A Delsarte–Yudin test of an extended cyclic code of length 15 and dimension 8 over GF(2) as a ground state of 1/(r² + 1) on S¹⁴

N = 256 classical particles lie on the unit sphere in ℝ¹⁵, and r is the chord between two. The energy E sums 1/(r² + 1) over all 32640 pairs, and E₀ is its minimum. The candidate is the sequences of length 14 over GF(2) that obey the linear recurrence with characteristic polynomial z⁸ + z⁶ + z⁴ + 1, each followed by its sum, with each symbol replaced by ±1 and the whole vector normalized.

Bounds are rounded outwards (lower ones down, upper ones up). Unlike other decimals, differences from a bound (also as percentages) use its printed value, and shares of the slack are rounded so that they add up.

Words that differ in w places have the inner product 1 − (2/15)w. The code is linear, and listing it gives each word's partners as 28 at w = 4, 49 at w = 6, 149 at w = 8, 14 at w = 10, 14 at w = 12, 1 at w = 14.

With t = x·y = 1 − r²/2, a pair has f(t) = 1/(3 − 2t). The zonal polynomials of S¹⁴ are P₁ = t, P₂ = (15t² − 1)/14, P₃ = (17t³ − 3t)/14, P₄ = (323t⁴ − 102t² + 3)/224, P₅ = (399t⁵ − 190t³ + 15t)/224, P₆ = (3059t⁶ − 1995t⁴ + 285t² − 5)/1344, … Decimals are calculated from unrounded values, and then rounded.
t | partners n | f | P₂ | P₃ | P₄ | P₅
−13/15 | 1 | 15/71 | 11/15 | −2041/3375 | 24547/50625 | −95381/253125
−3/5 | 14 | 5/21 | 11/35 | −117/875 | 159/4375 | 99/21875
−1/3 | 14 | 3/11 | 1/21 | 5/189 | −11/567 | 1/567
−1/15 | 149 | 15/47 | −1/15 | 47/3375 | 577/50625 | −1067/253125
1/5 | 49 | 5/13 | −1/35 | −29/875 | −11/4375 | 157/21875
7/15 | 28 | 15/31 | 17/105 | 79/3375 | −6161/354375 | −3931/253125
So E/N = ½ Σ n f = 43.65526. The candidate's structure factors S_k = 1 + Σ n P_k are S₁ = 0, S₂ = 0, S₃ = 0, S₄ = 15808/5625, S₅ = 0, S₆ = 336896/455625, so it's a 3-design. Any configuration's S_k are sums of squares, and for h = Σ c_k P_k,
2E/N = 256c₀ − h(1) + Σ n (f − h) + Σ_(k≥1) c_k S_k.
A bound needs h ≤ f and c₁, c₂, … ≥ 0.

In an ideal 5-design, the 255 partners would have Σt = −1, Σt² = 241/15, Σt³ = −1, Σt⁴ = 171/85, Σt⁵ = −1. Gauss quadrature puts them at the roots of 2057t³ + 1785t² − 153t − 105, that is at −0.8867, −0.2306, 0.2496, with weights 1.89, 130.15, 122.96. Let h touch f nearby. The divided differences of f at −4/5, −4/5, −1/4, −1/4, 1/4, 1/4 are
order 0: 5/23, 5/23, 2/7, 2/7, 2/5, 2/5
order 1: 50/529, 20/161, 8/49, 8/35, 8/25
order 2: 200/3703, 80/1127, 32/245, 32/175
order 3: 800/25921, 64/1127, 128/1225
order 4: 640/25921, 256/5635
order 5: 512/25921
Newton's products expand as
t + 4/5 = 4/5 + P₁
(t + 4/5)² = 53/75 + (8/5) P₁ + (14/15) P₂
(t + 4/5)²(t + 1/4) = 17/60 + (517/425) P₁ + (259/150) P₂ + (14/17) P₃
(t + 4/5)²(t + 1/4)² = 15497/102000 + (336/425) P₁ + (96733/57000) P₂ + (147/85) P₃ + (224/323) P₄
(t + 4/5)²(t + 1/4)²(t − 1/4) = 6007/408000 + (19889/129200) P₁ + (133763/228000) P₂ + (12211/10200) P₃ + (2072/1615) P₄ + (32/57) P₅
So h = 0.3439595 + 0.2410389 P₁ + 0.1571893 P₂ + 0.0917631 P₃ + 0.04246444 P₄ + (16384/1477497) P₅. The slack f − h = (512/25921)(t + 4/5)²(t + 1/4)²(t − 1/4)²/(3/2 − t) is nonnegative on [−1, 1). Hence E₀/N ≥ (256c₀ − h(1))/2 ≈ (256 × 0.3439595 − 23005/25921)/2, and
43.5830 ≤ E₀/N ≤ 43.6553.

These bounds differ by 0.0723, which is 33% of the 0.216 saved over random positions. Of the slack, under 0.1% comes from t = −13/15, 0.3% from t = −3/5, 0.1% from t = −1/3, 2.4% from t = −1/15, 0.3% from t = 1/5, 14.3% from t = 7/15 and 82.6% from S₄. The candidate is not a ground state: numerical descent reaches a verified E/N ≤ 43.5908, which is below the candidate's E/N by 0.0645, or 89% of the gap. So 43.5830 ≤ E₀/N ≤ 43.5908.

Lower degrees give 42.3 (degree 1, contacts at −0.004), 43.13 (degree 2, contacts at −1, 0.059), 43.563 (degree 3, contacts at −0.281, 0.223) and 43.582 (degree 4, contacts at −1, −0.238, 0.247).